Rydberg blockade on a 5×2 array, at detuning Δ = 0

10 atoms sit on a square grid of spacing 1:
  1  2
  3  4
  5  6
  7  8
  9 10
A radius of 1.2 blockades 13 pairs: 1–2, 1–3, 2–4, 3–4, 3–5, 4–6, 5–6, 5–7, 6–8, 7–8, 7–9, 8–10, 9–10. No such pair may be doubly excited. In units of half the Rabi frequency, H = −Σ σˣᵢ − Δk on the allowed configurations, where k counts excited atoms and Δ = 0. Bound the lowest energy E₀.

Bounds, including those on Hψ/ψ, ⟨k⟩ and the cliques' levels, are rounded outwards (lower ones down, upper ones up). Widths come from the printed bounds.

Keeping the blockade only inside the cliques {1,3}, {2,4}, {5,7}, {6,8}, {9,10} enlarges the space, which can only lower the energy. Each clique is then a superatom whose drive grows as √size, with lowest level −√2 > −1.415, so E₀ ≥ −5×1.415 = −7.075.

Off-diagonal elements are ≤ 0, so E₀ ≥ min Hψ/ψ for any ψ > 0 (Barta). The N(k) configurations with k excitations leave at most F(k) atoms free to be excited. Take ψ = 0.71ᵏ. Then Hψ/ψ (last column) is lowest for an excited set that leaves the most free:
k | N | such a set | its free atoms | F | −k/0.71 − 0.71F ≥
0 | 1 | {} | {1…10} | 10 | −7.1
1 | 10 | {1} | {4…10} | 7 | −6.38
2 | 32 | {1,4} | {5,7,8,9,10} | 5 | −6.37
3 | 38 | {1,4,5} | {8,9,10} | 3 | −6.36
4 | 16 | {1,4,5,8} | {9} | 1 | −6.35
5 | 2 | {1,4,5,8,9} | {} | 0 | −7.05
So this ψ gives E₀ ≥ −7.10. From above, ψ = 0.65ᵏ weights the rows by N×0.4225ᵏ ≈ 1, 4.23, 5.71, 2.87, 0.510, 0.0269. The unrounded weights give ⟨k⟩ ≥ 1.842, so E₀ ≤ −(2/0.65)⟨k⟩ ≤ −5.66.

Now let ψ be any function of k. Barta gives E₀ ≥ −6.41 if every ratio r(k) = ψ(k+1)/ψ(k) has F(k)r(k) ≤ 6.41 − k/r(k−1). Rounding each down:
  r(0) = 6.41/10 → 0.641
  r(1) = (6.41 − 1/0.641)/7 → 0.692
  r(2) = (6.41 − 2/0.692)/5 → 0.703
  r(3) = (6.41 − 3/0.703)/3 → 0.714
  r(4) = (6.41 − 4/0.714)/1 → 0.807
and finally 6.41 − 5/0.807 ≈ 0.21 ≥ 0. This is a tridiagonal eigenproblem with squared off-diagonals (k+1)F(k) = 10, 14, 15, 12, 5. Rayleigh's upper bound replaces F(k) by its mean (k+1)N(k+1)/N(k), giving 10, 2²×32/10 ≈ 12.8, 3²×38/32 ≈ 10.7, 4²×16/38 ≈ 6.74, 5²×2/16 ≈ 3.13.

Barta's and Rayleigh's bounds, each optimized separately, with parameters counted after symmetry and widths relative to the 5.7457 that driving provably gains:
  ψ(k), from the two tridiagonal eigenvalues (5 parameters): [−6.4040, −5.6918], 12%
  a factor per excited atom (3 parameters): [−7.0711, −5.6764], 24%
  × a function of k (7 parameters): [−6.4038, −5.6968], 12%
  × a factor per free atom (10 parameters): [−5.8613, −5.7403], 2.1%
  × pair factors at distance 2 in the blockade graph (13 parameters): [−5.8247, −5.7415], 1.4%
  eigenvector (all 99 configurations): [−5.7458, −5.7457]

Eigenvectors also give E₀ ≥ −5.2957 at Δ = −0.25 and −6.2563 at 0.25. By concavity in Δ, the ground state's ⟨k⟩ lies between 4(5.7457 − 5.2957) = 1.8 and 4(6.2563 − 5.7457) = 2.0424.